Two electrons in an elliptic quantum dot in a magnetic field

Two electrons in a trap with frequencies 1 and 2.5, and a magnetic field of cyclotron frequency 1, have the relative Hamiltonian H = p² + ¼[1.25x² + 6.5y²] − 0.5L + λ/r on ℝ², in oscillator units, with λ = 9 and L the angular momentum. E₁ ≤ E₂ ≤ … are its triplet levels that are odd under inversion.

Bounds, including ρ, are rounded outwards (lower ones down, upper ones up), and the starting bound on E₉ is lowered by a further 0.001. Gaps come from the printed numbers.

At λ = 0 the modes have frequencies ½[√(3.5² + 1²) ∓ √(1.5² + 1²)], so the levels 0.918640(i + ½) + 2.721415(j + ½), with i + j odd, begin with 2.7387 at (1, 0), 4.5414 at (0, 1), 4.5759 at (3, 0), 6.3787 at (2, 1), 6.4132 at (5, 0), 8.1815 at (1, 2), 8.2160 at (4, 1), 8.2505 at (7, 0) and 9.9843 at (0, 3). The tangent 9/r ≥ 13.5/2.76 − 4.5r²/2.76³ takes 0.85614 off each squared trap frequency, leaving modes 0.3477 and 2.5331. So E₁ ≥ 6.679 from 4.8913 + 1.5 × 0.3477 + 0.5 × 2.5331 and E₂ ≥ 7.374 from 4.8913 + 3.5 × 0.3477 + 0.5 × 2.5331.

Trial functions are rᵏ exp(ilθ) exp(−0.425r²), with θ the angle from the x axis and |l| ≤ k ≤ D. H sends rᵏ to (l² − k²)rᵏ⁻² + λrᵏ⁻¹ + (1.7k + 1.7 − 0.5l)rᵏ + (0.9025 − 1.3125 cos²θ)rᵏ⁺², and between l = −1, 1 and 3, cos²θ has diagonal 1/2, 1/2, 1/2 and couplings 1/4 and 1/4.

Levels rise with λ, and if Eₙ₊₁ ≥ ρ, a state with mean η < ρ and variance σ² proves Eₙ ≥ η − σ²/(ρ − η). So start from E₉ ≥ 9.983, and raise λ while the Ritz value of E₈ (D = 28) stays under that.
λ | Ritz values just below η | η − σ²/(ρ − η) | from here on
3 | 7.77, 7.99, 9.39, 9.60 | 9.8554 − (9.5×10⁻⁶)/(9.983 − 9.8554) | E₈ ≥ 9.855
3.25 | 6.98, 7.88, 8.12, 9.49 | 9.7148 − (3.0×10⁻⁵)/(9.855 − 9.7148) | E₇ ≥ 9.714
3.5 | 6.37, 7.14, 7.99, 8.25 | 9.5840 − (7.1×10⁻⁵)/(9.714 − 9.5840) | E₆ ≥ 9.583
6 | 6.01, 7.50, 8.48, 9.08 | 9.5442 − (1.6×10⁻⁷)/(9.583 − 9.5442) | E₅ ≥ 9.544
7 | 6.44, 7.92, 8.93 | 9.4960 − (1.7×10⁻⁵)/(9.544 − 9.4960) | E₄ ≥ 9.495
8.25 | 6.94, 8.43 | 9.4524 − (1.5×10⁻⁶)/(9.495 − 9.4524) | E₃ ≥ 9.452

At λ = 9, take ρ = 9.452. On the lowest two Ritz vectors, each negative eigenvalue μ of H − ρ against (H − ρ)² gives one of Lehmann's lower bounds ρ + 1/μ, from E₂ down. E₁'s gap is relative to its Coulomb shift 4.49.
D | functions | E₂ | E₁ | σ² for E₁ | gap | time
4 | 12 | [6.93, 10.38] | ≤ 7.728 | 1.6 | – | 10 ms
6 | 24 | [7.35, 9.50] | ≤ 7.387 | 0.70 | – | 10 ms
8 | 40 | [7.39, 9.04] | [5.58, 7.28] | 0.27 | 38% | 20 ms
12 | 84 | [8.34, 8.76] | [7.218, 7.233] | 0.023 | 0.33% | 50 ms
16 | 144 | [8.681, 8.718] | [7.22997, 7.23045] | 0.0010 | 0.011% | 70 ms
24 | 312 | [8.715705, 8.715765] | [7.23037717, 7.23037747] | 6.5×10⁻⁷ | 6.7×10⁻⁶% | 0.23 s
32 | 544 | [8.715762140, 8.715762172] | [7.230377439, 7.230377440] | 2.0×10⁻¹⁰ | 2.2×10⁻⁸% | 0.50 s
For E₁ alone, ρ = 7.374 would have served too. E₁'s trial state has weights 0.0001, 0.0018, 0.0210, 0.1470, 0.3848, 0.2945, 0.1132, 0.0299, 0.0063, 0.0011, 0.0002 in l = −7, −5, −3, −1, 1, 3, 5, 7, 9, 11, 13, and under 0.0001 in each other l.